Three proposed lower bounds for three attracting masses, 2, 9 and 9

In the 3D continuum (ħ = 1), three particles with masses 2, 9 and 9 have
H = p₁²/4 + p₂²/18 + p₃²/18 − 2/r₁₂ − 2/r₁₃ − 3/r₂₃.
E is the bottom of the spectrum at zero total momentum, with no exchange symmetry imposed.
Test these claims.
(a) Give the pairs 11/20, 11/20 and 9/10 of their own relative kinetic energy, which divides their ground states by those numbers: E ≥ −(36/11)/(11/20) − (36/11)/(11/20) − (81/4)/(9/10).
(b) Replace each −g/r by its tangent in r², −3g/(2d) + gr²/(2d³), with g/d³ = 5mᵢmⱼ. All six modes then have frequency √100, so E ≥ 3√100 − 1.5·(360^(1/3) + 360^(1/3) + 3645^(1/3)).
(c) E is concave in the inverse masses and couplings, so they may be replaced by their means, 13/54 and 7/3. Hall and Post's bound then gives E ≥ −(9/8)·(7/3)²/(13/54).

Final and intermediate bounds are rounded outwards (lower ones down, upper ones up) unless marked otherwise, with their coefficients rounded in the safe direction. Gaps come from the printed bounds.

1. A trial state. Any state's mean energy bounds E from above. Put r₁₂ = x + y, r₁₃ = x + z, r₂₃ = y + z, with volume r₁₂r₁₃r₂₃ dx dy dz. For the weight exp(−αx − βy − γz), let Π = αβγ. In units of 1/Π³, the overlap (the integral of 1) is 2(α + β + γ)(αβ + αγ + βγ) − 4Π, and the integral of 1/r₁₂ is 2α²β² + (α + β + γ)Π. By parts, ψ = e^(−F) has ⟨p²⟩ = ⟨∇²F⟩/2. Take ψ = exp(−r₁₂/2 − r₁₃/2 − 2r₂₃).
ψ² has (α, β, γ) = (2, 5, 5), Π = 50 and overlap 2·12·45 − 4·50 = 880. 1/r₁₂ gives 2·10² + 600 = 800, 1/r₁₃ gives 2·10² + 600 = 800 and 1/r₂₃ gives 2·25² + 600 = 1850.
Then p₁² gives (1/2)·800 + (1/2)·800 = 800, p₂² gives (1/2)·800 + 2·1850 = 4100 and p₃² gives (1/2)·800 + 2·1850 = 4100. The kinetic energy is (1/4)·800 + (1/18)·4100 + (1/18)·4100 = 5900/9 and the net attraction is 2·800 + 2·800 + 3·1850 = 8750.
Multiplying the exponents by λ gives ⟨H⟩ ≤ 0.74495λ² − 9.9431λ. At λ ≈ 6.674, E ≤ −9.9431²/(4·0.74495) ≤ −33.17.

2. A bound that holds. Each of these momenta is conjugate to its pair's separation, and is squared using p₁ + p₂ + p₃ = 0:
k₁₂ = 0.9p₁ − p₂/10, k₁₂² = 0.9p₁² + p₂²/10 − 0.09p₃²
k₁₃ = 0.9p₁ − p₃/10, k₁₃² = 0.9p₁² − 0.09p₂² + p₃²/10
k₂₃ = p₂/2 − p₃/2, k₂₃² = −p₁²/4 + p₂²/2 + p₃²/2
The kinetic energy is at least 0.153k₁₂² + 0.153k₁₃² + 0.108k₂₃², term by term:
p₁²: 0.9·0.153 + 0.9·0.153 − (1/4)·0.108 ≤ 1/4
p₂²: 0.1·0.153 − 0.09·0.153 + (1/2)·0.108 ≤ 1/18
p₃²: −0.09·0.153 + 0.1·0.153 + (1/2)·0.108 ≤ 1/18
As ak² − g/r ≥ −g²/(4a), E ≥ −(2·4/0.153 + 9/0.108)/4 = −10375/306 ≥ −33.91.

3. The claims.
(a) comes to −34.41 (rounded down), and is sound. At zero total momentum the pairs' kinetic energies add up to the total with the weights (mᵢ + mⱼ)/20, which are 11/20, 11/20 and 9/10.
(b) comes to −14.43 (rounded down), and is false: the trial state lies at least 18.74 below it. −1/r is concave in r², so its tangents lie above it, and the number is an upper bound.
(c) comes to −25.45 (rounded down), and is false: the trial state lies at least 7.72 below it. Concavity runs the other way: the symmetric system is the mean of the six relabellings of this one, so its energy is at least E.

Result: −33.91 ≤ E ≤ −33.17. Relative to the trial state's total binding, 33.17, the gaps are 2.2% (shared kinetic energy) and 3.7% (claim (a)).